Barta's bound for the XXZ model on a wheel of 12 with spokes to alternate sites

For 13 spins 1/2, H = Σ (SᵢˣSⱼˣ + SᵢʸSⱼʸ + 2 SᵢᶻSⱼᶻ) over 18 bonds: the path 1–2–…–12, 1–12, 1–13, 3–13, 5–13, 7–13, 9–13, 11–13. Bound the lowest energy E with total Sᶻ = 1/2, and the step from E to the lowest energy with Sᶻ = 3/2.

Bounds are rounded outwards (lower ones down, upper ones up) unless marked “about”, and the stars' minima are rounded down. Errors and the step's range come from the printed bounds.

Rotating the sublattice {1,3,5,7,9,11} by π about z (Marshall) makes every exchange element −1/2, so E ≥ min Hψ/ψ for any ψ > 0 on the 1716 configurations with 6 spins down. If a counts antiparallel bonds, ψ = 1 has Hψ/ψ = 9 − 1.5a. As a is at most 18 and averages 18×2×6×7/(13×12) = 126/13, −18 ≤ E ≤ −5.538.

Take ψ = tᵃ with t = 1.4. Exchanging an antiparallel bond's spins adds −½t^(the change in a) to the diagonal energy. The worst configuration at each a:
a | configurations | down spins of the worst | Hψ/ψ
18 | 1 | {1,3,5,7,9,11} | −9 − ½(12t⁻³ + 6t⁻⁷) ≥ −11.472
16 | 6 | {2,4,6,8,10,13} | −7 − ½(2t⁻¹ + 8t⁻³ + 2t⁻⁵ + 4t⁻⁷) ≥ −9.548
15 | 18 | {1,3,5,7,9,10} | −6 − ½(t³ + 2t⁻¹ + 8t⁻³ + 4t⁻⁵) ≥ −9.916
14 | 18 | {1,3,6,8,10,13} | −5 − ½(2t + 6t⁻¹ + 6t⁻³) ≥ −9.637
13 | 90 | {1,3,5,8,10,13} | −4 − ½(4t + 7t⁻¹ + 2t⁻³) ≥ −9.665
12 | 169 | {1,3,5,7,10,13} | −3 − ½(2t³ + 2t + 8t⁻¹) ≥ −10.002
11 | 222 | {1,3,5,7,9,13} | −2 − ½(t⁷ + 2t + 8t⁻¹) ≥ −11.528
10 | 378 | {1,2,5,7,9,13} | −1 − ½(t⁵ + 2t³ + 3t + 4t⁻¹) ≥ −9.962
9 | 352 | {2,3,4,6,8,10} | −½(t⁷ + t³ + 2t + 5t⁻¹) ≥ −9.829
8 | 243 | {1,2,3,7,9,13} | 1 − ½(2t⁵ + 2t³ + 2t + 2t⁻¹) ≥ −9.237
7 | 168 | {1,2,3,6,7,13} | 2 − ½(5t³ + 2t) ≥ −6.260
6 | 33 | {2,3,4,8,9,10} | 3 − ½(2t⁵ + 4t³) ≥ −7.867
5 | 18 | {1…5,13} | 4 − ½(5t³) ≥ −2.860
So E ≥ −11.528. Raising t worsens the row a = 11, and lowering it a = 18. Numerically, those values of a hold 2.7% and 69% of the true state's weight.

For comparison, a star of d bonds with Sᶻ = m has its lowest level at −Δ/4 − ½√((d+1)²/4 + (Δ² − 1)m²) if |m| ≤ (d − 1)/2, where Δ = 2 is the zz coupling. Its polarized states, at Δd/4, lie higher. H is the sum of the stars of 3 bonds around {1,3,5,7,9,11}, with the minima −0.5 − ½√(2² + 3×1²), so E ≥ −6×1.823 = −10.938.

The eigenvector certifies −10.20104 ≤ E ≤ −10.20103. Barta's and Rayleigh's bounds, each optimized, with parameters counted after symmetry and errors relative to that upper end:
  tᵃ (1 parameter): −11.483 (13%) and −9.461 (7.3%)
  a factor per bond and site (4 parameters): −10.521 (3.1%) and −10.017 (1.8%)
  + pairs at distance 2 (8 parameters): −10.322 (1.2%) and −10.148 (0.52%)
  + all pairs (10 parameters): −10.317 (1.1%) and −10.161 (0.39%)
Rayleigh's best t is about 2.080, and at its unrounded value Barta's bound is about −92.1.

With 5 spins down, such functions give [−8.37, −7.948]. So by them alone the step lies between −8.37 + 10.161 = 1.791 and −7.948 + 10.317 = 2.369. That sector's eigenvector certifies [−7.98229, −7.98228], and the two eigenvectors narrow the difference to [2.21874, 2.21876].